Counting the vibrational levels of ⁶⁴Zn–³He

Let ρ = r/(4.4 Å) > 0 be the scaled separation in ⁶⁴Zn–³He, and u = 1/ρ. Without rotation, in cm⁻¹,

H = −B d²/dρ² + V, B = 0.3023, V = −4.94u⁶ − 33.92u⁸ + 32.48u¹⁰.

B belongs to the reduced mass 2.88 daltons. V was fitted to counterpoise-corrected CCSD(T) energies in a diffuse triple-zeta basis from 4.0 to 8.4 Å (rms error 1% of the depth), so its coefficients are not the true long-range constants. The rounded numbers define H, whose continuum starts at 0.

Bound the number N of negative eigenvalues, and the scattering length of this model. All claims are about this model, not about experiment.

Bounds on the scattering length, and figures marked "at least" or "at most", are rounded outwards (lower ones down, upper ones up).

The substitution ψ(ρ) = ρφ(u) turns ⟨H⟩/B into ∫(φ′² + qφ²)du, where bound states have φ(0) = 0, and

q = V/(Bu⁴) ≈ −16.34u² − 112.2u⁴ + 107.4u⁶.

The long tail is now a finite well, since q ≥ 0 beyond u ≈ 1.08347. Bargmann's bound is the integral of u|q| over that well, about 5.63 + 30.25 − 25.5 = 10.38, so N ≤ 10.

The curve Au¹⁰ − Cu⁶ is solvable at zero energy, by u·exp(−√(A/B)u⁴/4) times Laguerre polynomials, and gains a level each time C/√(AB) passes 5, 13, 21, …. It lies under V for A = 13 and C = 19.71, as 14.77 − 33.92u² + 19.48u⁴ ≥ 0. Then C/√(AB) = 9.94, so N ≤ 1.

By Sturm's oscillation theorem, N is the number of nodes of the solution of φ″ = qφ that decays into the repulsive wall; it need not vanish at u = 0. Enclose q between staircases and integrate from a point beyond which q ≥ 0. The higher staircase, started with φ = 0, raises H and can only lose nodes. The lower one, started with φ′ = 0, can only gain them. On 8 steps of 0.14, with the phase 0.14√(−q) of each step in units of π:

u | q at most | phase | nodes so far | q at least | phase | nodes so far
1.12 to 0.98 | 15.1 | – | 0 | −24.1 | 0.22 | 0
0.98 to 0.84 | −24 | 0.22 | 0 | −30.1 | 0.24 | 0
0.84 to 0.7 | −22.3 | 0.21 | 0 | −29.7 | 0.24 | 1
0.7 to 0.56 | −12.8 | 0.16 | 0 | −22.4 | 0.21 | 1
0.56 to 0.42 | −5.7 | 0.11 | 0 | −12.9 | 0.16 | 1
0.42 to 0.28 | −1.9 | 0.06 | 1 | −5.8 | 0.11 | 1
0.28 to 0.14 | −0.3 | 0.02 | 1 | −2 | 0.06 | 1
0.14 to 0 | 0 | – | 1 | −0.4 | 0.03 | 1

These staircases give 1 ≤ N ≤ 1. Once the two counts agree, no level crosses zero between the staircases, and the scattering length −4.4φ′(0)/φ(0) Å lies between theirs. Starting from u = 1.6:

steps | N | scattering length (Å) | time
16 | 1 | [4.4, 8.6] | 20 ms
64 | 1 | [6.00, 6.91] | 70 ms
256 | 1 | [6.34, 6.58] | 10 ms
1024 | 1 | [6.428, 6.486] | 50 ms

So ⁶⁴Zn–³He has exactly 1 vibrational level in this model. Bargmann's integral is 10.4 times that, and the solvable curve is sharp. The semiclassical count, the integer part of ∫√(−q)du/π + 3/8 = 1.419, is right. Gribakin and Flambaum's estimate of the length is 4.22856(1 − tan 0.9189099π) = 5.33 Å, which is too low by at least 1.0 Å. Some other isotopes, with 1024 steps:

pair | B | semiclassical | N | scattering length (Å)
⁶⁶Zn–³He | 0.3019 | 1.42 | 1 | [6.420, 6.478]
⁶⁸Zn–³He | 0.3015 | 1.42 | 1 | [6.412, 6.470]
⁶⁴Zn–⁴He | 0.2312 | 1.57 | 1 | [4.610, 4.693]

Gaps and ratios use the printed bounds unless stated. Intermediate decimals and uncertified values are each rounded from full precision.